Diamagnetism and the Landau bound combined

A particle in the plane has H = Π² + V, where Π = p − A and ħ = 2m = 1. The field curl A is B = 3r² + 2, and V = r²/2 − r/2. Enclose its lowest energy E₀ over all angular momenta.

Bounds are rounded outwards (lower ones down, upper ones up). Gaps and percentages come from the rounded numbers as printed.

As [Π₁, Π₂] = iB, Π² − B is a square. By the diamagnetic inequality also Π² ≥ div W − W² for any radial field W, with div W = W′ + W/r. Mixing them in shares θ and 1 − θ gives H ≥ U = V + θB + (1 − θ)(div W − W²).

θ = 1 has U = 7r²/2 − r/2 + 2, and
  U − 111/56 = 7r²/2 − r/2 + 1/56 = (7/2)(r − 1/14)² ≥ 0
so E₀ ≥ 111/56 > 1.982.

θ = 0 with W = r/2 has
  U = r²/2 − r/2 + (1 − r²/4) = r²/4 − r/2 + 1
  U − 3/4 = r²/4 − r/2 + 1/4 = (1/4)(r − 1)² ≥ 0
so E₀ ≥ 3/4 = 0.75.

θ = 3/4 with W = 3r has
  U = r²/2 − r/2 + (3/4)(3r² + 2) + (1/4)(6 − 9r²) = r²/2 − r/2 + 3
  U − 23/8 = r²/2 − r/2 + 1/8 = (1/2)(r − 1/2)² ≥ 0
so E₀ ≥ 23/8 = 2.875.

Upper bound. Take A azimuthal, of size 3r³/4 + r. Radial states see the potential 9r⁶/16 + 3r⁴/2 + 3r²/2 − r/2. The state ψ = e^(−a²r²/2) has ⟨rⁿ⁺²⟩/⟨rⁿ⟩ = (n + 2)/(2a²) and ⟨r⟩ = √π/(2a), and kinetic energy a². So ⟨H⟩ = a² + 27/(8a⁶) + 3/a⁴ + 3/(2a²) − √π/(4a), which has a minimum near a = 1.53, and a = 3/2 gives E₀ ≤ 9/4 + 8/27 + 16/27 + 2/3 − √π/6 = 137/36 − √π/6 < 3.511.

So 2.875 ≤ E₀ ≤ 3.511, a gap of 18% of ⟨Π²⟩ (3.52). Numerically (uncertified) E₀ ≈ 3.4395. On the same scale the lower bounds 1.982, 0.750 and 2.875 miss it by 41%, 76% and 16%, and the upper by 2.0%.